Two-mode Dicke model of 50 + 2 qubits with a diamagnetic term

Qubits with Pauli matrices X, Y, Z form groups of N = 50 and 2, and Σₛ sums over group s. They couple to two untruncated modes through q = a + a†, q′ = b + b† and yₛ = ΣₛXᵢ/√Nₛ. In units of a's quantum,
H = a†a + 2.25b†b + 0.5Σ₁Zᵢ + 2Σ₂Zᵢ + 0.25q² + 0.25qy₁ + 0.5qy₂ + 0.4q′y₂.
Enclose the ground energy E over all spin sectors, and ⟨q²⟩.

Bounds and percentage ranges are rounded outwards (lower ends down, upper ends up), and product states' energies are rounded up. Gaps and percentage errors come from the printed numbers.

With |A|² = A†A, a†a = |a − a†|²/4 + q²/4 − 1/2, so the commuting coordinates x = (q, q′, y₁, y₂) have the potential xᵀKx/4, with K = [2, 0, 0.5, 1; 0, 2.25, 0, 0.8; 0.5, 0, 0, 0; 1, 0.8, 0, 0]. The qubits' splittings are Δ = 1, 4. If each group were an oscillator (Holstein–Primakoff), the squared frequencies would be the eigenvalues of diag(1, 2.25, 1, 4)(K + diag(0, 0, 1, 4)), so z⁴ − 24.0625z³ + 136.1775z² − 238.329375z + 111.42 = 0 and z ≈ 0.742, 1.94, 4.62, 16.8. The unrounded roots estimate E as (Σ√z − 8.25)/2 − 29 ≈ −28.87637. A product state with ⟨X⟩ = 0, 0, and each mode in its best Gaussian state, gives E ≤ −28.79289. Ritz's method on 19488 permutation-symmetric states about it gives E ≤ −28.87497, a gain of C ≈ 0.0821.

From below, subtract |A|²/4 for one operator A on each mode and each qubit, as if the ground state were a Gaussian in x.
For a: A = (a − a†) + 1.345q − 0.027q′ + 0.218y₁ + 0.191y₂. Its commutator leaves (1.345 − 1)/2 = 0.1725.
For b: A = 1.5(b − b†) − 0.041q + 1.477q′ + 0.005y₁ + 0.196y₂. Its commutator leaves (2.2155 − 2.25)/2 = −0.01725.
For a qubit of group 1: A = −icY + 1.001(X − y₁/√50) + (0.218q + 0.003q′ + 0.976y₁ − 0.009y₂)/√50. Its own X has the weight 1.001 + (0.976 − 1.001)/50 = 1.0005, so c = 1/1.0005 ≈ 0.9995002 makes the commutator supply 0.5Z. In the sum over the group, Σ(X − y/√N)² = N − y² and its cross terms cancel, so the group costs 50(c² + 1.001²)/4 ≤ 25.01253.
For a qubit of group 2: A = −icY + 2.022(X − y₂/√2) + (0.376q + 0.257q′ − 0.017y₁ + 2.003y₂)/√2. Its own X has the weight 2.022 + (2.003 − 2.022)/2 = 2.0125, so c = 4/2.0125 ≈ 1.98758, and the cost is 2(c² + 2.022²)/4 ≤ 4.01948.
Let W's rows be the linear forms in x that end each A. What is left of K is
K + diag(0, 0, 1.001², 2.022²) − WᵀW = [0.000394, −0.000414, 0.000619, −0.000025; −0.000414, 0.001684, −0.000058, 0.000921; 0.000619, −0.000058, 0.001587, 0.000217; −0.000025, 0.000921, 0.000217, 0.001497].
That is positive semidefinite, with the nonzero pivots 3.9e-4, 0.0012, 3.3e-4, 7.7e-4, so E ≥ 0.1725 − 0.01725 − 25.01253 − 4.01948 = −28.87676.

With more digits, and with parts of W left out:
restriction | lower bound | gap/C | time
no x in the modes' A (adiabatic) | −30.626 | 21 | 20 ms
W diagonal | −29.986 | 14 | 20 ms
no q or q′ in the qubits' A | −29.030 | 1.9 | 20 ms
no y in the modes' A | −28.930 | 0.67 | 20 ms
no restriction | −28.87555 | 0.0071 | 20 ms
The oscillator estimate is too low by 0.99% to 1.8% of C.

Re-optimized squares give H + 0.05q² ≥ −28.83699 and H − 0.05q² ≥ −28.91672. Subtracting E ≤ −28.87497 and dividing shows 0.7596 ≤ ⟨q²⟩ ≤ 0.835 in the ground state, where a's vacuum has 1.

With one thing changed, and C taken afresh in each row:
change | product state's ⟨X⟩ | its energy | oscillator estimate | E | gap/C
mode–qubit couplings × 0.25 | 0, 0 | −28.7928932 | −28.7977011 | [−28.7976993, −28.7976970] | 4.8e-4
× 0.5 | 0, 0 | −28.792893 | −28.812413 | [−28.812374, −28.812344] | 0.0015
× 0.75 | 0, 0 | −28.79289 | −28.83798 | [−28.83776, −28.83760] | 0.0036
× 1.5 | 0, 0 | −28.7928 | −29.0122 | [−29.0048, −28.9998] | 0.024
× 2 | 0.23, 0.607 | −28.908 | unstable | [−29.368, −29.289] | 0.21
each N × 4 | 0, 0 | −115.79289 | −115.87637 | [−115.87617, −115.87600] | 0.0020
each N × 20 | 0, 0 | −579.792893 | −579.876368 | [−579.876328, −579.876293] | 4.2e-4